Temple's bound for an excited level of BeLi₂H₂¹¹⁺ as a piece of the square lattice

Nuclei 1–5, of charges 1, 3, 4, 1, 3, are fixed in the xy plane at (0,0), (0,1), (1,1), (2,0) and (2,1), in units of 1.2. An electron in ℝ³, at distances r₁, …, r₅ from them, has H = −½Δ − 1/r₁ − 3/r₂ − 4/r₃ − 1/r₄ − 3/r₅ in atomic units. We enclose the lowest level E that transforms like x under C₂v, about the centroid, from a trial function's mean ⟨H⟩ and variance σ².

Bounds are rounded outwards (lower ones down, upper ones up), and gaps come from the printed numbers. Each basis's ⟨H⟩ and Eckart's numerator are rounded up, and ρ and Eckart's denominator down.

The point group C₂v makes the sites within {1,4} and {2,5} equivalent. The distances, which the sums use unrounded, are
site | to 1 | to 2 | to 3 | to 4 | to 5 | others' charge/distance, summed
1 | 0 | 1.2 | 1.70 | 2.4 | 2.68 | 6.39
2 | 1.2 | 0 | 1.2 | 2.68 | 2.4 | 5.79
3 | 1.70 | 1.2 | 0 | 1.70 | 1.2 | 6.18

All trial functions below have E's symmetry. If ρ is at most the next level of that symmetry, then ⟨(H−E)(H−ρ)⟩ ≥ 0, so E ≥ ⟨H⟩ − σ²/(ρ − ⟨H⟩) once ⟨H⟩ < ρ. Birman–Schwinger with N Sturmian shells on each of the 5 sites and a bounded tail certifies these floors under the first three such levels:
N | lowest | second | third | time
2 | −18.1 | −11.5 | −11.0 | 20 ms
4 | −12.3 | −7.84 | −6.97 | 20 ms
6 | −11.1 | −6.89 | −6.40 | 40 ms
8 | −10.8 | −6.58 | −6.32 | 90 ms
12 | −10.6 | −6.45 | −6.30 | 0.8 s
14 | −10.54 | −6.426 | −6.287 | 2.7 s
So take ρ = −6.43.

As a first trial function u, add up
2e^(−0.8rᵢ²) + 10e^(−4rᵢ²) + 7e^(−25rᵢ²) for i = 2, and its negative for i = 5.
With T = −½Δ and V = T − H, normalized u has ⟨T⟩ = 4.64, ⟨V⟩ = 14.76, ‖Tu‖² = 70.05, 2⟨Tu,Vu⟩ = 237.84 and ⟨V²⟩ = 290.96. So ⟨H⟩ is in [−10.12, −10.11] and σ² = ‖Hu‖² − ⟨H⟩² ≈ 70.05 − 237.84 + 290.96 − 102.40, from unrounded integrals, is at most 20.8, which gives E ≥ −10.12 − 20.8/3.68 ≥ −15.8.

Now give each site Gaussians with exponents 0.08×2.5ʲ, j = 0–32 for s, 0–16 for p, 0–7 for d and 2–5 for f, and keep their combinations of that symmetry; the interval integrals take 8.5 s. Temple uses the Ritz vector, and Lehmann's bound is Temple's maximized over the basis, which grows in j or in angular momentum, whichever gives the smaller σ². The split is the percentage of σ² within 0.04 of a site, from 0.04 to 0.4, and beyond 0.4 (uncertified).
basis | size | ⟨H⟩ | σ² ≤ | split | Temple | Lehmann | its gap/(−E)
s, j≤4 | 10 | −9.753 | 22.9 | 36/52/12 | −16.65 | −13.93 | 40%
s, j≤7 | 16 | −10.21 | 17.2 | 81/13/6 | −14.8 | −13.0 | 27%
s, j≤11 | 24 | −10.23 | 4.42 | 72/6/22 | −11.4 | −11.3 | 10%
s, j≤16 | 34 | −10.232 | 1.58 | 22/17/61 | −10.65 | −10.62 | 3.7%
sp, j≤16 | 119 | −10.4842 | 0.360 | 82/4/14 | −10.573 | −10.564 | 0.76%
sp, j≤21 | 129 | −10.4842 | 0.101 | 35/16/49 | −10.510 | −10.504 | 0.19%
spd, j≤21 | 185 | −10.48694 | 0.0431 | 73/6/21 | −10.4976 | −10.4964 | 0.090%
spd, j≤26 | 195 | −10.48694 | 0.0158 | 25/17/58 | −10.4909 | −10.4901 | 0.030%
spdf, j≤26 | 235 | −10.487257 | 0.00385 | 80/5/15 | −10.48821 | −10.48815 | 0.0085%
spdf, j≤32 | 247 | −10.487257 | 0.00103 | 23/19/58 | −10.48752 | −10.48747 | 0.0020%
In the last row Temple's bound is 0.00103/4.06 ≈ 0.00025 under ⟨H⟩, and beats the Sturmian floor −10.54.

Raising the top exponent from 49 to 1907 divides σ² by 3.9 and lifts Temple's bound by 3.4, while the unrounded ⟨H⟩ moves by 0.01. A missing cusp costs variance in proportion to (charge × ψ)² at the site. The best ψ has |ψ| = 0.086 at {1,4}, |ψ| = 2.0 at {2,5} and |ψ| < 0.0001 at {3}, which, counting every site, predicts shares of <1%, 100% and <1%; within 0.04 of the sites, the row sp, j≤16 has <1%, 100% and <1%.

Leaving out some of the 247 functions moves the two unrounded bounds as follows:
left out | ⟨H⟩ rises by | Lehmann falls by
j>11 | 5.6×10⁻⁵ | 0.10
exponents up to 0.2 | 9.1×10⁻⁷ | 4.6×10⁻⁶
p | 0.025 | 0.014
d | 0.00093 | 0.0020
f | 0.00031 | 0.0019
those on {1,4} | 0.00056 | 0.0011
those on {2,5} | 0.81 | 0.73
those on {3} | 0.014 | 0.0074

The second level's floor from N = 2, −11.5, is under E itself and can't serve as ρ. With ρ = −7.84 from N = 4, Temple's last gap would be 0.00039 in place of 0.00025. Lehmann's method with two levels under ρ = −6.29 gives E ≥ −10.48746. Its floor for the second level of this symmetry, with the second Ritz value, puts that level in [−6.409, −6.394], which is [4.078, 4.094] above E. By Eckart's inequality, at most (⟨H⟩ − E)/(ρ − E) ≤ 0.00021/4.05 ≤ 5.2×10⁻⁵ of the last Ritz vector's squared norm lies outside the true state. Altogether −10.48746 ≤ E ≤ −10.487257.